44 particles with the logarithmic repulsion −ln r in a periodic 2D cell

44 identical classical particles lie in a periodic cell of area 44, which is a 1 : √3 rectangle. They and their images interact by v(r) = −ln r, in a uniform neutralizing background. Enclose e₀, the least value of the energy per particle e.

Bounds, including those on the frustration, are rounded outwards (lower ones down, upper ones up). Gaps come from the printed bounds.

The edges are 5.04, 8.73, and the wave exp(2πik·x) with indices (n₁ n₂) has k² = q/76.21, where q = 3n₁² + n₂². Take Ewald's split v = s + w with s = ½E₁(πr²), and let a hat denote the Fourier transform. Then e = b + ½ Σ s(r) + ½ Σ m ŵ(k). The first sum is over a particle's partners and images, averaged over particles, and the second over k ≠ 0, with m = |Σ exp(2πik·x)|²/1936. The constant is b = [−ŝ(0) − w(0)]/2 = −0.680486. Both sums are nonnegative, so e₀ ≥ −0.6805.

A Bravais lattice fits if its reciprocal basis has integer indices with determinant ±44. The best found are:
basis | q | first three r (partners) | ½ Σ s | ½ Σ m ŵ | e, at most
(5 1) (1 9) | 76, 84 | 0.999 (2), 1.05 (2), 1.212 (2) | 0.01008 | 0.01256 | −0.65784
(2 −8) (5 2) | 76, 79 | 0.999 (2), 1.018 (2), 1.291 (2) | 0.01070 | 0.01341 | −0.65637
(4 5) (4 −6) | 73, 84 | 0.979 (2), 1.05 (2), 1.26 (2) | 0.01070 | 0.01343 | −0.65635
(1 8) (5 −4) | 67, 91 | 0.938 (2), 1.093 (2), 1.276 (2) | 0.011935 | 0.015180 | −0.65337
The best of 304 numerical descents is lower by 0.00053. A particle's nearest partners average 0.82 at 0.96–0.99, 4.64 at 1.01–1.16, 0.091 at 1.19, 0.091 at 1.23, 0.091 at 1.25 and 0.18 at 1.31–1.32, and its verified energy gives e₀ ≤ −0.65837.

Following Delsarte and Yudin, move a function g(x) = Σ g_k cos(2πk·x)/44 from the first sum to the second. Both stay nonnegative if g lies below s summed over images and g_k ≥ −ŵ(k), and the bound rises by [g₀ − g(0)]/2. Linear programs find g, and Taylor bounds on boxes prove the inequality. Gaps are relative to the 0.0221 between b and the upper bound. Unused waves have g_k = 0, so their ½ Σ m ŵ is dropped, which is listed for the best trial on the same scale. The relaxed (dual) optimum can give an unused wave an impossible m ≤ −0.002, and the first with k² < 5.5 is named.
q up to | waves | lower bound | gap | dropped | violated | seconds
25 | 42 | −0.6791 | 94% | 55% | m(3 0) = −0.50 | 0.1
49 | 90 | −0.6738 | 70% | 54% | m(1 7) = −0.26 | 0.2
84 | 160 | −0.6697 | 51% | 9.1% | m(4 8) = −0.14 | 0.8
169 | 304 | −0.66047 | 9.5% | under 0.1% | m(3 12) = −0.20 | 0.4
256 | 470 | −0.66024 | 8.5% | under 0.1% | m(1 16) = −0.052 | 0.9
381 | 696 | −0.66022 | 8.4% | under 0.1% | m(9 12) = −0.094 | 1.7
So −0.66022 ≤ e₀ ≤ −0.65837.

Some waves of the best certificate, with m averaged over those related by symmetry (uncertified; 0 means zero within the solvers' tolerance):
indices | number | q | k | ŵ | ŵ + g_k | m, relaxed | m, trial
(0 1) | 2 | 1 | 0.115 | 11.6 | 11.7 | 0 | 3×10⁻⁸
(1 0) | 2 | 3 | 0.198 | 3.57 | 3.58 | 0 | 6×10⁻⁷
(0 2) | 2 | 4 | 0.229 | 2.57 | 2.58 | 0 | 6×10⁻⁹
(3 5) | 4 | 52 | 0.826 | 0.0273 | 0.0154 | 0 | 0.0060
(1 8) | 4 | 67 | 0.938 | 0.0114 | 0.00329 | 0 | 0.0017
(4 5) | 4 | 73 | 0.979 | 0.00820 | 0.0012 | 0 | 0.056
(5 0) | 2 | 75 | 0.992 | 0.00735 | 3.0×10⁻⁵ | 0 | 3×10⁻⁵
(2 8) | 4 | 76 | 0.999 | 0.00696 | 0.00078 | 0 | 0.069
(3 7) | 4 | 76 | 0.999 | 0.00696 | 0.00075 | 0 | 0.0052
(5 1) | 4 | 76 | 0.999 | 0.00696 | 8.7×10⁻⁶ | 0 | 2×10⁻⁵
(5 2) | 4 | 79 | 1.018 | 0.00591 | 0 | 0.037 | 0.0002
(0 9) | 2 | 81 | 1.031 | 0.00531 | 0 | 0.097 | 0.0022
(1 9) | 4 | 84 | 1.050 | 0.00453 | 0 | 0.24 | 0.16
(4 6) | 4 | 84 | 1.050 | 0.00453 | 0 | 0.28 | 0.49
(5 3) | 4 | 84 | 1.050 | 0.00453 | 0 | 0.21 | 0.17
(3 8) | 4 | 91 | 1.093 | 0.00313 | 0 | 0.094 | 0.0011
(5 4) | 4 | 91 | 1.093 | 0.00313 | 0 | 0.27 | 0.14
(2 9) | 4 | 93 | 1.105 | 0.00282 | 0 | 0.051 | 0.028
(4 7) | 4 | 97 | 1.128 | 0.00229 | 0 | 0.058 | 0.0034
(0 10) | 2 | 100 | 1.145 | 0.00197 | 0 | 0.13 | 0.036
(5 5) | 4 | 100 | 1.145 | 0.00197 | 0 | 0.055 | 0.0079
Over all waves, and from unrounded values, the trial's ½ Σ (ŵ + g_k) m is 56% of the gap, with 10% from (3 5), and its pairs' s − g is the rest.

The infinite triangular crystal has e = −0.660559. This cell provably frustrates it, by between 0.00033 and 0.0022 per particle.